Driven two-photon Jaynes–Cummings model: bounds on ⟨σz⟩

A doublet (σz = ±1, σ₊ = σ₋† = |↑⟩⟨↓|) couples to an untruncated oscillator a. In units of a's quantum,
H = a†a + 2.5σz + 0.4(a²σ₊ + a†²σ₋) + 0.25(σ₊ + σ₋).
Enclose ⟨σz⟩ in the lowest of the states that H connects to |0,↓⟩ (no quanta).

Bounds, which may include a small safety margin, are rounded outwards (lower ones down, upper ones up), and pivots are rounded down. Widths come from the printed numbers.

a²σ₊ annihilates |0,↓⟩, and σ₊ and a†²σ₋ alternately generate |0,↓⟩, |0,↑⟩, |2,↓⟩, |2,↑⟩, |4,↓⟩, …. In this chain d(n) = ⟨n|H|n⟩ and β(n) = ⟨n−1|H|n⟩², counting sites from 0.
|2j,↓⟩: d(2j) = 2j − 2.5, β(2j) = 0.16(2j)(2j−1).
|2j,↑⟩: d(2j+1) = 2j + 2.5, β(2j+1) = 0.0625.
Thus d = −2.5, 2.5, −0.5, 4.5, 1.5, 6.5, 3.5, 8.5, … and β = 0, 0.0625, 0.32, 0.0625, 1.92, 0.0625, 4.8, 0.0625, ….

The lowest state is a trial state for H + εσz, whose lowest level therefore obeys E(ε) ≤ E(0) + ε⟨σz⟩. So E(0) is needed from above, and E(±ε) from below. The state ψ = (100, −5, 1) has Σψ² = 10026 and Σdψ² = −25000 + 62.5 − 0.5 = −24938, and the links subtract 2(500√0.0625 + 5√0.32) ≥ 255.6, so ⟨H⟩ ≤ (−24938 − 255.6)/10026 ≤ −2.5128. Its own value of σz, (−10000 + 25 − 1)/10026 ≈ −0.995, is no bound.

For ε = 0.05, d(2j) = 2j − 2.55 and d(2j+1) = 2j + 2.55. For any weight q > 0, a link can lower the energy by at most qψ(n)² + (β/q)ψ(n−1)², by a completed square. So H ≥ diag R, with R(n) = d(n) − q(n) − β(n+1)/q(n+1) and q(0) = 0. The weights q(2j) = 0.8(2j) and q(2j+1) = 6.25 give
R(2j) = 2j − 2.55 − 0.8(2j) − 0.01 = 0.4j − 2.56,
R(2j+1) = 2j + 2.55 − 6.25 − 0.2(2j+1) = 1.6j − 3.9.
Beyond site 3, R(n) ≥ R(4) = −1.76 ≥ x = −2.5628, so there the pivots of H − x, eliminated inwards by p(n) = d(n) − x − β(n+1)/p(n+1), are at least q(n). From q(4) = 3.2, rounding down:
p(3): 7.1128 − 1.92/3.2 → 6.5128
p(2): 2.0128 − 0.0625/6.5128 → 2.0032
p(1): 5.1128 − 0.32/2.0032 → 4.953
p(0): 0.0128 − 0.0625/4.953 → 0.0001
All are positive, so E(0.05) ≥ −2.5628.

For ε = −0.05, d(2j) = 2j − 2.45 and d(2j+1) = 2j + 2.45. The same q gives R(2j) = 0.4j − 2.46 and R(2j+1) = 1.6j − 4. Beyond site 3, R(n) ≥ R(4) = −1.66 ≥ x = −2.4633, and from q(4) = 3.2:
p(3): 6.9133 − 1.92/3.2 → 6.3133
p(2): 2.0133 − 0.0625/6.3133 → 2.0034
p(1): 4.9133 − 0.32/2.0034 → 4.7535
p(0): 0.0133 − 0.0625/4.7535 → 0.0001
So E(−0.05) ≥ −2.4633.

Hence ⟨σz⟩ ≥ (−2.5628 + 2.5128)/0.05 = −1 (which is trivial) and ⟨σz⟩ ≤ (−2.5128 + 2.4633)/0.05 = −0.99. With more digits in the energies:
last site kept | ε | lower | upper | width/range of σz
1 | ±0.1 | −1.01 | −0.62 | 0.20
1 | ±0.01 | −1.05 | −0.94 | 0.055
1 | ±0.001 | −1.52 | −0.47 | 0.53
3 | ±0.1 | −0.99492 | −0.99447 | 2.3e-4
3 | ±0.01 | −0.994747 | −0.994667 | 4.0e-5
3 | ±0.001 | −0.99489 | −0.99452 | 1.9e-4
5 | ±0.1 | −0.99492 | −0.99448 | 2.2e-4
5 | ±0.01 | −0.994729 | −0.994685 | 2.2e-5
5 | ±0.001 | −0.9947096 | −0.9947051 | 2.3e-6

The curvature −E″(0) ≈ 0.0043 adds about 0.0043|ε| to the width at small ε, while errors in the energies are divided by |ε|. From the row with last site 5 and ε = ±0.001, −0.9947096 ≤ ⟨σz⟩ ≤ −0.9947051.